An exciton in a spherical nanocrystal with an ionized donor

An electron (1) and a hole (2) have the mass ratio m₂/m₁ = 3. In excitonic units, without image forces, H = −0.375∇₁² − 0.125∇₂² − 2/r₁ + 2/r₂ − 1/r₁₂, in the continuum ball r < 0.5, with ψ = 0 at its wall. Enclose E, the lowest L = 0 level.

Bounds are rounded outwards (lower ones, floors and orbital energies down, and upper ones and Ritz values up). Gaps and differences come from the printed numbers.

With T₁ and T₂ the kinetic terms, 0.2T₁ + 0.01T₂ − 1/r₁₂ is hydrogen-like with 1/μ = 0.1525, so it's at least −μ/2 ≥ −3.28. The rest, with 0.8T₁ and 0.99T₂, has independent particles. Their orbitals, bounded by local energies and named as in hydrogen, put floors under the first levels. The last column is an estimate from above, from the largest basis below.
level | orbitals | their energies | floor | Ritz value
1 | 1s 1s | 1.19, 13.43 | 11.34 | 14.35
2 | 1s 2s | 1.19, 31.08 | 28.99 | 31.82
3 | 2p 2p | 16.67, 17.11 | 30.50 | 36.17
4 | 2s 1s | 34.57, 13.43 | 44.72 | 56.68
5 | 2p 3p | 16.67, 38.69 | 52.08 | 57.80
Given a floor ρ under level 2, Temple's inequality is E ≥ ⟨H⟩ − variance/(ρ − ⟨H⟩) for ⟨H⟩ < ρ. Lehmann's method optimizes it, and can use any later floor that exceeds the previous level's Ritz value, as at levels 2 and 4.

Let x₁, x₂ and x₁₂ be the distances in units of the radius. Trial functions are (1 − x₁)(1 − x₂) times a polynomial Q in them.
Q = 1 has, in the unit ball, ⟨−½∇₁²⟩ = 5, ⟨−½∇₂²⟩ = 5, ⟨1/x₁⟩ = 5/2, ⟨1/x₂⟩ = 5/2 and ⟨1/x₁₂⟩ = 25/14. In H these count 3, 1, −4, 4 and −2 times. So ⟨H⟩ ≈ 15.000 + 5.000 − 10.000 + 10.000 − 3.571, and E ≤ 16.43. With variance 137.0, Temple subtracts 137.0/12.56: E ≥ 5.5, which is weaker than level 1's floor.
Q = 2 − x₁ + 3x₂ − x₁₂ has ⟨−½∇₁²⟩ = 82599/15590, ⟨−½∇₂²⟩ = 87219/15590, ⟨1/x₁⟩ = 22006/7795, ⟨1/x₂⟩ = 15958/7795 and ⟨1/x₁₂⟩ = 14638/7795. So ⟨H⟩ ≈ 15.8946 + 5.5945 − 11.2924 + 8.1888 − 3.7557, and E ≤ 14.63. With variance 24.45, Temple subtracts 24.45/14.36: E ≥ 12.92.
Q = 2 − x₁ + 13x₂ − 2x₁₂ − 3x₁x₂ − 6x₂² − x₂x₁₂ + x₁₂² has ⟨−½∇₁²⟩ = 679413/128344, ⟨−½∇₂²⟩ = 705327/128344, ⟨1/x₁⟩ ≈ 2.85297, ⟨1/x₂⟩ = 27685/13676 and ⟨1/x₁₂⟩ ≈ 1.84180. So ⟨H⟩ ≈ 15.881 + 5.496 − 11.412 + 8.097 − 3.684, and E ≤ 14.38. With variance 5.561, Temple subtracts 5.561/14.61: E ≥ 13.99.

All Q up to a given degree, with gaps relative to ⟨1/r₁₂⟩ ≈ 3.67:
degree | functions | level whose floor is used | Lehmann lower | Ritz upper | relative gap | seconds, given the integrals
0 | 1 | 2 | 5 | 16.5 | 3.1 | 0.007
1 | 4 | 2 | 13.0 | 14.61 | 0.44 | 0.007
2 | 10 | 2 | 14.21 | 14.372 | 0.044 | 0.009
3 | 20 | 4 | 14.3396 | 14.3458 | 0.0017 | 0.01
4 | 35 | 4 | 14.34361 | 14.34436 | 2.0e-4 | 0.01
5 | 56 | 4 | 14.344196 | 14.3442640 | 1.9e-5 | 0.02
7 | 120 | 4 | 14.3442551 | 14.34425922 | 1.1e-6 | 0.03
9 | 220 | 4 | 14.34425839 | 14.34425911 | 2.0e-7 | 0.06
The first of these printed bounds to beat the floor 11.34 is at degree 1.

At degree 5, keeping only some powers of x₁₂, with the best Ritz value standing for E:
powers | functions | Lehmann | Ritz | E − Lehmann | Ritz − E
0 only | 21 | 14.10 | 14.45 | 0.24 | 0.11
0, 2, 4 | 34 | 14.24 | 14.358 | 0.10 | 0.014
0, 1 | 36 | 14.317 | 14.3489 | 0.027 | 0.0046

The best function's kinetic energies are 15.79 and 5.544, and the central charge contributes −11.33 and 8.002 (uncertified). As the radius varies:
radius | lower | upper
0.3 | 46.9431 | 46.9432
0.4 | 24.5042 | 24.5043
0.5 | 14.3442 | 14.3443
0.6 | 8.9492 | 8.9493